Casimir bounds for Mn₁₆ as a 16-site fragment of the simple cubic lattice

All 16 sites are Mn²⁺ (s = 5/2). H = Σ J Sᵢ·Sⱼ over 25 bonds (model values, cm⁻¹):
J = 2 on 1–2, 1–3, 1–8, 2–4, 2–9, 3–4, 3–10, 4–5, 4–6, 4–11, 5–7, 5–12, 6–7, 6–13, 7–14, 8–9, 8–10, 8–15, 9–11, 10–11, 11–12, 11–13, 12–14, 13–14, 14–16
Bound E₀, the lowest of its 2.8×10¹² energies, by splitting H into solvable pieces.

Bounds are rounded outwards (lower ones down, upper ones up). Gaps, the slack and its shares come from the printed numbers.

If H is a sum of pieces, E₀ is at least the sum of their lowest eigenvalues. S(A) sums the spins on the sites A, so S(A)² = Σ s(s+1) + 2Σ Sᵢ·Sⱼ. Two such spins of sizes a and b, coupled to c (written a ⊗ b → c), have S(A)·S(B) = [c(c+1) − a(a+1) − b(b+1)]/2. Images are under the 8 symmetries generated by (5 6)(12 13), (2 3)(9 10) and (1 7)(2 5)(3 6)(8 14)(9 12)(10 13)(15 16).

Minimizing each bond, E₀ ≥ −25×2×(5/2)×(5/2 + 1) = −437.5. That would need S₄·S(2,3,5,6,11) = −5×8.75 = −43.75, below its minimum −33.75.

A star is a site with some of its neighbours. A linear program shares the couplings among stars:
  2 S₁₁·S(4,9,10,12,13) ≥ −2×(5/2)×(25/2 + 1) = −67.5
  2 S₈·S(1,9,10,15) ≥ −2×(5/2)×(10 + 1) = −55; likewise S₁₄·S(7,12,13,16)
  2 S₂·S(1,4,9) ≥ −2×(5/2)×(15/2 + 1) = −42.5; likewise S₃·S(1,4,10), S₅·S(4,7,12) and S₆·S(4,7,13)
So E₀ ≥ −67.5 − 2×55 − 4×42.5 = −347.5. Bicliques such as S(1,4)·S(2,3) gain nothing.

Any state's mean energy bounds E₀ from above. A collinear state with 2, 3, 5, 6, 8, 11, 14 down satisfies every bond and gives −25×12.5 = −312.5. In a coupled state Sᵢ acts as gᵢS(A) (projection theorem), with g = 1 at first. Joining A to B adds the energy K times the product S(A)·S(B), where K = Σ J gᵢgⱼ over the bonds between them:
  Align S(1,9,10,15) to 10: g = 1/4.
  Align S(2,3) to 5: g = 1/2.
  Align S(5,6,11) to 15/2: g = 1/3.
  Align S(7,12,13,16) to 10: g = 1/4.
  S(1,9,10,15) with S₈, 10 ⊗ 5/2 → 15/2: product (63.75 − 110 − 8.75)/2 = −27.5, K = 4×2×(1/4) = 2, energy −55; g scales by (110 − 27.5)/63.75 = 22/17 and −5/17.
  S(1,8,9,10,15) with S₄, 15/2 ⊗ 5/2 → 10: product (110 − 63.75 − 8.75)/2 = 18.75, K = 0, energy 0; g scales by (63.75 + 18.75)/110 = 3/4 and 1/4.
  S(1,4,8,9,10,15) with S(2,3), 10 ⊗ 5 → 5: product (30 − 110 − 30)/2 = −55, K = 4×2×(33/136)×(1/2) + 2×2×(1/4)×(1/2) = 25/17, energy −1375/17; g scales by (110 − 55)/30 = 11/6 and −5/6.
  S(7,12,13,16) with S₁₄, 10 ⊗ 5/2 → 15/2: product (63.75 − 110 − 8.75)/2 = −27.5, K = 4×2×(1/4) = 2, energy −55; g scales by (110 − 27.5)/63.75 = 22/17 and −5/17.
  S(1,2,3,4,8,9,10,15) with S(7,12,13,14,16), 5 ⊗ 15/2 → 25/2: product (168.75 − 30 − 63.75)/2 = 37.5, K = 0, energy 0; g scales by (30 + 37.5)/168.75 = 2/5 and 3/5.
  S(1,2,3,4,7,8,9,10,12…16) with S(5,6,11), 25/2 ⊗ 15/2 → 5: product (30 − 168.75 − 63.75)/2 = −101.25, K = 3×2×(11/60)×(1/3) + 6×2×(33/170)×(1/3) + 2×2×(121/680)×(1/3) = 352/255, energy −2376/17.
So E₀ ≤ −2×55 − 1375/17 − 2376/17 = −5621/17, with S = 5.

method | certified E₀ | relative gap to −339.01
25 bonds | ≥ −437.50 | 29%
+ 114 stars | ≥ −347.50 | 2.5%
+ 12 bicliques | ≥ −347.50 | 2.5%
+ mixtures of S(A)², S(B)², S(A)·S(B) on pairs, ≤ 6 connected sites, stars or bicliques (0.9 s) | ≥ −347.50 | 2.5%
SDP, ⟨O†O⟩ ≥ 0 for O linear in the spins (39 moments, <0.1 s) | ≥ −437.51 | 29%
SDP, O quadratic (1640 moments, 3 s) | ≥ −339.40 | 0.12%
collinear | ≤ −312.50 | 7.8%
coupled | ≤ −330.64 | 2.5%
matrix-product state (80 multiplets kept, S = 5, 5 s) | ≤ −339.01 | 0

Uncertified ⟨Sᵢ·Sⱼ⟩, averaged over images, in the matrix-product state (coupled state in brackets): −6.96 (−6.61) on 1–2, −6.68 (−6.88) on 1–8, −6.60 (−6.53) on 2–4, −7.01 (−6.61) on 2–9, −6.50 (−6.19) on 4–11, −6.70 (−6.88) on 8–9, −7.02 (−6.88) on 8–15, −6.62 (−6.28) on 9–11. The last split's slack, −339.01 + 347.5 = 8.49, divides among its pieces by how far their means in that state (from unrounded correlations) exceed their minima:
piece | mean | minimum | share with images
2 S₂·S(1,4,9) | −41.16 | −42.5 | 63%
2 S₈·S(1,9,10,15) | −54.21 | −55 | 19%
2 S₁₁·S(4,9,10,12,13) | −65.98 | −67.5 | 18%